Effective mass along ∇y from the ground state's density, in a body-centred orthorhombic lattice with space group I222

In the infinite continuum, H = −∇² + (∇²√ρ)/√ρ has ground state √ρ, where

ρ = 1 − 0.2 C₁ + 0.5 C₂ + 0.8 C₃
C₁ = cos x cos z
C₂ = cos y cos z
C₃ = sin x sin y sin 2z

The coordinates are the phases of the reciprocal basis vectors, in which ∇² = ∂x² + 1.5∂y² + 0.5∂z². For small k along ∇y the lowest band is φ|k|². Bound φ = m/m*, which is also a mean-field condensate's superfluid fraction at this density.

Bounds are rounded outwards (lower ones down, upper ones up). Percentages come from the printed numbers.

For periodic u, the state √ρ exp(iκ(y + u)) has energy κ²J, where J = ⟨ρ|∇(y + u)|²⟩ is a mean over the cell. The best u is exact to order κ², so φ = min J/1.5. Subdividing the cell proves 0.1 ≤ ρ ≤ 1.9, so φ ≥ 0.1. By Cauchy–Schwarz, any conserved current also gives a lower bound. A uniform one gives φ ≥ 1/⟨1/ρ⟩ ≥ 0.78, and straight streamlines (Leggett) the mean of each line's harmonic mean, φ ≥ 0.83. At fixed y, ρ averages to 1, so no u(y) improves on φ ≤ 1.

Any u has a residual r = ∇·ρ∇(y + u), and correcting it would lower J by exactly ⟨r (−∇·ρ∇)⁻¹ r⟩. Replacing ρ there by its extremes puts the minimum between J − R/0.1 and J − R/1.9, where R = ⟨r (−∇²)⁻¹ r⟩. These 15 waves are needed, with −∇²f = tf:

wave | t | mean square
f₁ = sin y cos z | 2 | 1/4
f₂ = sin x cos y sin 2z | 4.5 | 1/8
f₃ = sin x sin z | 1.5 | 1/4
f₄ = cos x sin y | 2.5 | 1/4
f₅ = cos x sin y cos 2z | 4.5 | 1/8
f₆ = sin x sin 3z | 5.5 | 1/4
f₇ = sin 2x cos y sin z | 6 | 1/8
f₈ = sin 2y | 6 | 1/2
f₉ = sin x cos 2y sin z | 7.5 | 1/8
f₁₀ = sin 2y cos 2z | 8 | 1/4
f₁₁ = cos 2x sin 2y | 10 | 1/4
f₁₂ = sin 2x cos y sin 3z | 10 | 1/8
f₁₃ = sin x cos 2y sin 3z | 11.5 | 1/8
f₁₄ = sin 2y cos 4z | 14 | 1/4
f₁₅ = cos 2x sin 2y cos 4z | 18 | 1/8

∇y·∇C₁ = 0, ∇y·∇C₂ = −1.5 f₁ and ∇y·∇C₃ = 1.5 f₂. So u = 0 has r = −0.75 f₁ + 1.2 f₂ and R = 0.75²×(1/4)/2 + 1.2²×(1/8)/4.5 ≈ 0.1103, giving 0.264 ≤ φ ≤ 0.962, which gains nothing from below. Next vary u in f₁ and f₂.

−∇·(C₁∇f₁) = (3/4) f₄ + (5/4) f₅
−∇·(C₂∇f₁) = (3/4) f₈ + f₁₀
−∇·(C₃∇f₁) = −(1/8) f₃ + (3/8) f₆ − (5/8) f₉ − (9/8) f₁₃
−∇·(C₁∇f₂) = (9/8) f₇ + (13/8) f₁₂
−∇·(C₂∇f₂) = (1/2) f₃ + f₆ + (5/4) f₉ + (7/4) f₁₃
−∇·(C₃∇f₂) = (3/8) f₈ − (5/8) f₁₁ − (7/8) f₁₄ + (9/8) f₁₅

With coefficients c₁ and c₂, J = 1.5 + 0.375 c₁ − 0.3 c₂ + 0.5 c₁² + 0.5625 c₂². Near its minimum, u = −0.38 f₁ + 0.27 f₂ has J ≈ 1.3897 and
r = 0.01 f₁ − 0.015 f₂ − 0.1055 f₃ − 0.057 f₄ − 0.095 f₅ − 0.021 f₆ + 0.06075 f₇ + 0.0615 f₈ − 0.35875 f₉ + 0.19 f₁₀ + 0.135 f₁₁ + 0.08775 f₁₂ − 0.57825 f₁₃ + 0.189 f₁₄ − 0.243 f₁₅.
Then R ≈ 0.0114 (its largest parts being 32% from f₁₃, 19% from f₉ and 16% from f₃), so 0.850 ≤ φ ≤ 0.923. The best u has the symmetry of ∇y·∇ρ, and all such waves up to a cutoff give:

symmetrized waves in u | J/1.5 ≤ | φ ≥ | φ ≤ | width/(1 − φ) | time
5 with t ≤ 4.5 | 0.925 | 0.863 | 0.922 | 71% | 1 ms
11 with t ≤ 6 | 0.925 | 0.865 | 0.922 | 68% | 5 ms
26 with t ≤ 12 | 0.919 | 0.902 | 0.919 | 20% | 1 ms
63 with t ≤ 22 | 0.9175 | 0.9126 | 0.9172 | 5.5% | 1 ms
140 with t ≤ 38 | 0.91680 | 0.91604 | 0.91676 | 0.86% | 7 ms
313 with t ≤ 64.5 | 0.91670 | 0.91656 | 0.91669 | 0.16% | 9 ms
481 with t ≤ 86.5 | 0.916674 | 0.916636 | 0.916672 | 0.043% | 24 ms

So 1.090902 ≤ m*/m ≤ 1.090946. Second order in ρ − 1 gives 1 − 0.1103/1.5, which is provably too high, by about 12% of 1 − φ. Along ∇x, φ lies in [0.9729, 0.9730], so that direction is lighter. Along ∇z, φ lies in [0.9391, 0.9393], so that direction is lighter.

Changing the modulation gives:

ρ | second order | certified φ
1 − 0.1 C₁ + 0.25 C₂ + 0.4 C₃ | 0.9816 | [0.9811, 0.9812]
1 + 0.5 C₂ + 0.8 C₃ | 0.9265 | [0.9176, 0.9177]
1 − 0.2 C₁ + 0.8 C₃ | 0.9733 | [0.9715, 0.9716]
1 − 0.2 C₁ + 0.5 C₂ | 0.9531 | [0.9505, 0.9506]